Particular solutions in a notched hexagon

The vertices are A(0, 0), B(2, 1), C(8, 7), D(5, 8), E(1, 2) and F(0, 3), anticlockwise. Enclose the lowest eigenvalues of the continuum −∇² with hard walls.

Bounds are rounded outwards (lower ones down, upper ones up), and the relative error ε is rounded up.

In polar coordinates about a corner, with θ = 0 on the next side and continuous across the polygon, write [ν] = J_ν(1.39r) sin νθ. If ν is a multiple of 180°/angle, this vanishes on both adjacent sides. The sum u of the terms below solves −∇²u = 1.39²u exactly, and is fitted to be small on the walls. Every fit starts from an accurate finite-element estimate of the level.

corner | angle | terms | r, θ at (5, 6) | value there
A | 63.43° | −0.37[2.838] | 7.810, 23.6° | −0.080
B | 161.57° | 0.08[1.114] − 0.04[2.228] + 0.48[3.342] + 0.51[4.456] | 5.831, 14.0° | −0.084
C | 63.43° | 1.44[2.838] | 3.162, 36.9° | 0.592
D | 105.26° | 1.03[1.710] + 0.79[3.420] | 2.000, 33.7° | 0.575
E | 281.31° | −0.01[1.280] + 0.26[1.920] − 0.11[2.559] + 0.35[3.199] + 0.62[3.839] + 0.51[4.479] | 5.657, 270.0° | −1×10⁻⁵
F | 45° | 0.05[4] | 5.831, 121.0° | −0.005

side | u at its midpoint, corner by corner | proved bound on its size along the side
AB | −0.015 + 0.038 − 0.055 + 0.012 = −0.020 | 0.031
BC | 0.033 + 0.036 − 0.065 + 0.005 = 0.009 | 0.067
CD | 0.060 − 0.013 − 0.004 − 0.001 = 0.042 | 0.070
DE | 0.105 + 0.256 − 0.369 + 0.014 = 0.006 | 0.066
EF | −0.082 − 0.031 + 0.124 − 0.015 = −0.004 | 0.024
FA | 0.1151 − 0.0996 − 0.0323 + 0.0172 = 0.0004 | 0.033

On the disc of radius 1.1 about (5, 6), the angular mean of u is 0.998 J₀(1.39r), whose square integrates to 0.998²π×1.1²(J₀² + J₁²), with J₀ = 0.496 and J₁ = 0.562 at the rim. So ‖u‖ ≥ 1.45. Then ε = (wall maximum)√area/‖u‖ ≤ 0.070√20/1.45 ≤ 0.22, and Moler–Payne puts a level between 1.39²/(1 ± ε), in [1.58, 2.48]. It is λ₁, since finite elements prove λ₂ ≥ 2.87. Longer sums, with the wavenumber refitted, give:

terms | relative error ε | lower | upper | time
24 | 0.017 | 1.966 | 2.035 | 0.3 s
32 | 0.0041 | 1.992 | 2.009 | 0.3 s
40 | 0.00023 | 1.99994 | 2.00087 | 0.4 s
48 | 1.2×10⁻⁵ | 2.000383 | 2.000432 | 0.5 s

With one corner left out and all 40 terms placed at the others, ε is 0.018 without D (ν = 1.710), 0.017 without E (ν = 0.640), 0.00075 without B (ν = 1.114), 0.00056 without C (ν = 2.838), 0.00022 without F (ν = 4) and 0.00019 without A (ν = 2.838).

Higher levels are enclosed in the same way, and numbered by finite-element bounds on their neighbours.

level | the one before ≤ | the next ≥ | ε, 48 terms | enclosure
2 | 2.01 | 3.79 | 6.7×10⁻⁵ | 2.90546 to 2.90586
3 | 2.91 | 4.67 | 0.00061 | 3.8445 to 3.8493
4 | 3.85 | 5.46 | 0.0016 | 4.775 to 4.792